Frustrating spins 1/2 on a pair of 5-rings joined through a linking site

All 11 sites have spin s = 1/2. H = Σ J Sᵢ·Sⱼ over 12 bonds:
J = 4 on 1–2, 1–5, 2–3, 4–5, 6–7, 6–10, 7–8, 9–10
J = −1 on 1–11, 6–11
J = x on 3–4, 8–9
As x rises from 0, bound the first point x* at which the ground state's total spin changes.

Bounds are rounded outwards (lower ones down, upper ones up), and the intercepts and slopes of the states' lines are rounded up. Percentages come from the printed bounds.

Write H = A + xB. For x ≤ 0, Lieb–Mattis applies to the sublattices {1,3,4,6,8,9,11} and {2,5,7,10}, of spins 7×1/2 = 7/2 and 4×1/2 = 2, so S = 3/2. Let E be the lowest energy with S = 3/2, and F that of the other 5 sectors. Certified diagonalization (<0.1 s) gives, at x = 0:
S | multiplets | energy ≥ | slope ⟨B⟩ ≤
1/2 | 132 | −15.466 | 0.276
3/2 | 165 | −15.735 | 0.262
5/2 | 110 | −11.182 | 0.382
7/2 | 44 | −6.619 | 0.500
9/2 | 10 | 0.430 | 0.501
The one sector left out has energy ≥ 7.499.

Split B into solvable pieces:
  S₃·S₄ ≥ −(1/2)×(1/2 + 1) = −0.75; likewise S₈·S₉
So B ≥ −2×0.75 = −1.5. By Weyl, F ≥ −15.466 − 1.5x while E's state at x = 0 gives E ≤ −15.734 + 0.262x, so x* ≥ 0.268/1.762 ≥ 0.152.

E and F are concave, so they lie above their chords and below their states' lines ⟨A⟩ + x⟨B⟩. The spin holds while one of E's lines is under F's chords, and has changed once one of F's lines is under E's chords. A coarse scan first finds the spin changed at x = 5, so start there.
x = 5: E ≥ −16.258 with line −9.194 − 1.412x, and F ≥ −16.7 (S = 1/2) with line −9.631 − 1.413x.
  −15.734 + 0.262x minus F's chord is −0.268 at 0 and 2.276 at 5, so x* ≥ 5×0.268/2.544 ≥ 0.52.
  −9.631 − 1.413x minus E's chord is 6.104 at 0 and −0.438 at 5, so x* ≤ 5×6.104/6.542 ≤ 4.67.
x = 3: E ≥ −15.275 with line −15.309 + 0.012x, and F ≥ −14.947 (S = 1/2) with line −15.057 + 0.038x.
  [0, 3] is safe: at worst, where two of E's lines meet at 0.425/0.25, −15.288 < −15.172.
  −15.309 + 0.012x minus F's chord is −0.326 at 3 and 1.451 at 5, so x* ≥ 3 + 2×0.326/1.777 ≥ 3.36.
  −9.631 − 1.413x minus E's chord is 1.405 at 3 and −0.438 at 5, so x* ≤ 3 + 2×1.405/1.843 ≤ 4.53.
x = 4: E ≥ −15.329 with line −14.835 − 0.123x, and F ≥ −15.331 (S = 1/2) with line −12.3 − 0.757x.
  −14.835 − 0.123x minus F's chord is −0.257 at 3 and 0.004 at 4, so x* ≥ 3 + 1×0.257/0.261 ≥ 3.98.
  −9.631 − 1.413x minus E's chord is 0.046 at 4 and −0.438 at 5, so x* ≤ 4 + 1×0.046/0.484 ≤ 4.10.
x = 3.99: E ≥ −15.3269 with line −14.8415 − 0.1216x, and F ≥ −15.3231 (S = 1/2) with line −12.3039 − 0.7566x.
  [3, 3.99] is safe: at worst, at 3.99, −15.326 < −15.324.
  −14.8415 − 0.1216x minus F's chord is −0.003584 at 3.99 and 0.0031 at 4, so x* ≥ 3.99 + 0.01×0.003584/0.006684 ≥ 3.9953.
  −12.3039 − 0.7566x minus E's chord is 0.004166 at 3.99 and −0.0013 at 4, so x* ≤ 3.99 + 0.01×0.004166/0.005466 ≤ 3.9977.

So 3.9953 ≤ x* ≤ 3.9977. The width is 0.060% of the lower end, and Weyl's bound reached 3.8% of that end. Classical spins start to cant near 1.00. Further diagonalization finds a ground state with S = 1/2 at x = 4.01, 5 and 10.